Exact dimer ground states of a spin-1 chain with one dimer and a lone spin per cell

Each cell n ∈ ℤ has spins aₙ, bₙ and cₙ of length 1 (ħ = 1), in that order. With Tₙ = aₙ + bₙ,

H = D + λV, D = Σₙ 0.5 Tₙ², V = Σₙ [bₙ·Tₙ₊₁ + cₙ·Tₙ₊₁ + cₙ·Tₙ + aₙ₊₁·Tₙ].

Singlets on these dimers have energy 0. Bracket the range −λ₋ ≤ λ ≤ λ₊ in which no state is lower.

Bounds are rounded outwards (lower ones down, upper ones up), but values after ≈ are rounded to the nearest. Percentages come from the printed bounds.

If C is a spin, or a sum of spins, outside a dimer of total spin T, and has length at most ℓ, then −r T²/2 ≤ C·T ≤ ℓ T²/2, with r = 1 for ℓ = ½ and ℓ + 1 otherwise, the triplet being the worst case. H ≥ 0 as long as each dimer's term in D pays for its terms in λV.

For λ > 0, the terms of V, grouped by dimer, obey (bₙ₋₁ + cₙ₋₁ + cₙ + aₙ₊₁)·Tₙ ≥ −5 Tₙ²/2, so λ₊ ≥ 1/5.

Any state with ⟨λV⟩ < 0 wins once |λ| > ⟨D⟩/|⟨V⟩|. Trial states that gained little or nothing are left out. As a product state that repeats every two cells, couple b₁ + c₂ (spin 2) with a₂ to total spin 1, pointing down, so that, for example, ⟨b₁·a₂⟩ = −3/2, ⟨bᶻ₁⟩ = −3/4 and ⟨aᶻ₂⟩ = 1/2; likewise c₁ + a₃ with b₂, pointing up. Per cell this has ⟨D⟩ = 51/32 and ⟨V⟩ = −27/8, so λ₊ ≤ 17/36 ≈ 0.4722. The best state of a finite run, with singlets and unpolarized lone spins elsewhere, gives λ₊ ≤ 1/3 on c₁…c₂ (total spin 1), 0.2857 on a₁…c₂ (1), 0.2681 on c₁…c₃ (2) and 0.2607 on a₁…b₃ (1). Matrix-product states of bond dimension χ give λ₊ ≤ 0.5461/2.2134 ≤ 0.2468 (χ = 8), 0.2455/1.0355 ≤ 0.2371 (χ = 16) and 0.20647/0.87618 ≤ 0.2357 (χ = 32). Sharing each term among its copies in a cluster, equally or optimally, gives these lower bounds on λ₊:

best cluster tried of each length | equal shares | optimized | short of 0.2357 by | time
a₁…b₂ | 0.169 | 0.169 | 28% | 0.04 s
b₁…a₃ | 0.1999 | 0.1999 | 15% | 0.05 s
a₁…a₃ | 0.159 | 0.203 | 14% | 0.3 s
a₁…b₃ | 0.173 | 0.210 | 11% | 3 s

So 0.21 ≤ λ₊ ≤ 0.2357. The lower bound comes from the row a₁…b₃, and the upper from the state with χ = 32, by separate certificates that are not printed.

For λ < 0, the terms of −V, grouped by dimer, obey −(bₙ₋₁ + cₙ₋₁ + cₙ + aₙ₊₁)·Tₙ ≥ −4 Tₙ²/2, so λ₋ ≥ 1/4. H is also the sum of the translates of

0.25 T₁² + 0.25 T₂² + λ[b₁·T₂ + c₁·T₂ + c₁·T₁ + a₂·T₁],

which on a₁…b₂ first turns negative at |λ| = 0.2821 for total spin 2, 0.2971 for 3, 0.3498 for 4 and 0.3750 for 5 (and no sooner for any other), so λ₋ ≥ 0.282.

As a product state that repeats every cell, point a₁, b₁, c₁ up. Per cell this has ⟨D⟩ = 3 and ⟨V⟩ = 8, so λ₋ ≤ 3/8 ≈ 0.3750. Finite runs give λ₋ ≤ 0.3649 on c₁…c₃ (total spin 4) and 0.3634 on a₁…b₃ (3). Matrix-product states give λ₋ ≤ 1.1248/3.5420 ≤ 0.3176 (χ = 8), 0.6968/2.3230 ≤ 0.3 (χ = 16) and 0.6546/2.1900 ≤ 0.299 (χ = 32). Clusters give these lower bounds on λ₋:

best cluster tried of each length | equal shares | optimized | short of 0.299 by | time
a₁…b₂ | 0.282 | 0.282 | 5.7% | 0.04 s
a₁…c₂ | 0.252 | 0.282 | 5.7% | 0.1 s
a₁…a₃ | 0.211 | 0.282 | 5.7% | 0.3 s
a₁…b₃ | 0.242 | 0.286 | 4.3% | 3 s

So 0.286 ≤ λ₋ ≤ 0.299. The lower bound comes from the row a₁…b₃, and the upper from the state with χ = 32, by separate certificates that are not printed.